A nuclear rotor with a frozen quasiparticle at spin 61/2: bounds from sums of squares

A rigid core with rotational constants a_k = 12, 3, 4 carries a fixed angular momentum j = (0, 0, 9/2). Its energy is Σ a_k (S_k − j_k)², less the constant 81. On the 62 states of S = 61/2, with [S_x, S_y] = iS_z,
H = 12 S_x² + 3 S_y² + 4 S_z² − 36 S_z.
Bound the lowest eigenvalue E.

Bounds are rounded outwards (lower ones down, upper ones up). Gaps and percentages come from the printed numbers, unless stated otherwise.

A coherent state along the unit vector n has ⟨S_x²⟩ = 915 n_x² + 15.25, so ⟨H⟩ = 10980 n_x² + 2745 n_y² + 3660 n_z² − 1098 n_z + 289.75. At n = (0, √0.64, 0.6), E ≤ 2705.4. At the unrounded minimum the curvatures of ⟨H⟩/S are 38.40 and 540.0, so harmonic fluctuations would lower its 2705.35 by (√540.0 − √38.40)²/4, to 2632.75 (uncertified). With m the projection on the unrounded best n, the states m = 59/2 and 57/2 lie 289 and 569 above m = 61/2, and |⟨61/2|H|57/2⟩| ≈ 179. Mixing m ≥ 57/2 gives E ≤ 2653.86, m ≥ 53/2 gives E ≤ 2638.95, m ≥ 45/2 gives E ≤ 2631.01 and m ≥ 29/2 gives E ≤ 2628.71.

Berezin–Lieb. H is an integral over coherent-state projectors, which resolve the identity, of a function found by S_x → 31.5 n_x and S_x² → 31.5·32 n_x² − 15.75. So E is at least that function's minimum on the sphere. The function is 12096 n_x² + 3024 n_y² + 4032 n_z² − 1134 n_z − 299.25. Adding −3024 (n² − 1) and completing squares, E ≥ −299.25 + 3024 − 567²/1008 ≥ 2405.8.

Real squares. Adding −3 times the Casimir S_x² + S_y² + S_z² = 960.75 gives H − 2882.25 = 9 S_x² + S_z² − 36 S_z. Completing each square, E ≥ 2882.25 − 18² ≥ 2558.2. Equality would need the sharp values S_x = 0 and S_z = 18, against ΔS_x ΔS_y ≥ |⟨S_z⟩|/2 = 9. Complex squares A†A, with A linear in the spin, could also use the commutators, but here the best of them give only 2559.38.

Diagonalization gives E ≤ 2626.972, which is about 78.4 below the best coherent state's 2705.35. Gaps are shares of that 78.4. The harmonic estimate is too high by 7.4%. The best sums of squares of polynomials of degree d in the spin give these bounds, beside the (uncertified) moments of their dual solutions. Each row has its own certificate, which isn't printed.
d | operators | E ≥ | gap | ⟨S_x²⟩ | ⟨S_y²⟩ | ⟨S_z²⟩ | ⟨S_z⟩ | time
1 | 4 | 2559.386 | 86% | 0.13 | 640.02 | 320.61 | 17.91 | 20 ms
2 | 9 | 2621.711 | 6.7% | 2.73 | 533.98 | 424.04 | 19.70 | 50 ms
3 | 16 | 2626.020 | 1.2% | 3.05 | 530.99 | 426.71 | 19.73 | 0.1 s
4 | 25 | 2626.878 | 0.12% | 3.11 | 530.77 | 426.87 | 19.73 | 0.4 s
exact | – | 2626.971 | – | 3.10 | 530.04 | 427.61 | 19.74 | –

For other spins, with the linear terms multiplied by S/30.5, the energy, that scale and each method's gap are below. The row S = 61/2 uses the figures above, and the others unrounded ones.
S | E ≤ | scale | Berezin–Lieb | real squares | d = 1 | d = 2
15/2 | 183.1 | 24.7 | 214% | 46% | 42% | 0.68%
15 | 669.3 | 44.7 | 235% | 62% | 59% | 2.4%
61/2 | 2627.0 | 78.4 | 282% | 88% | 86% | 6.7%
61 | 10194.4 | 150 | 296% | 96% | 96% | 4.7%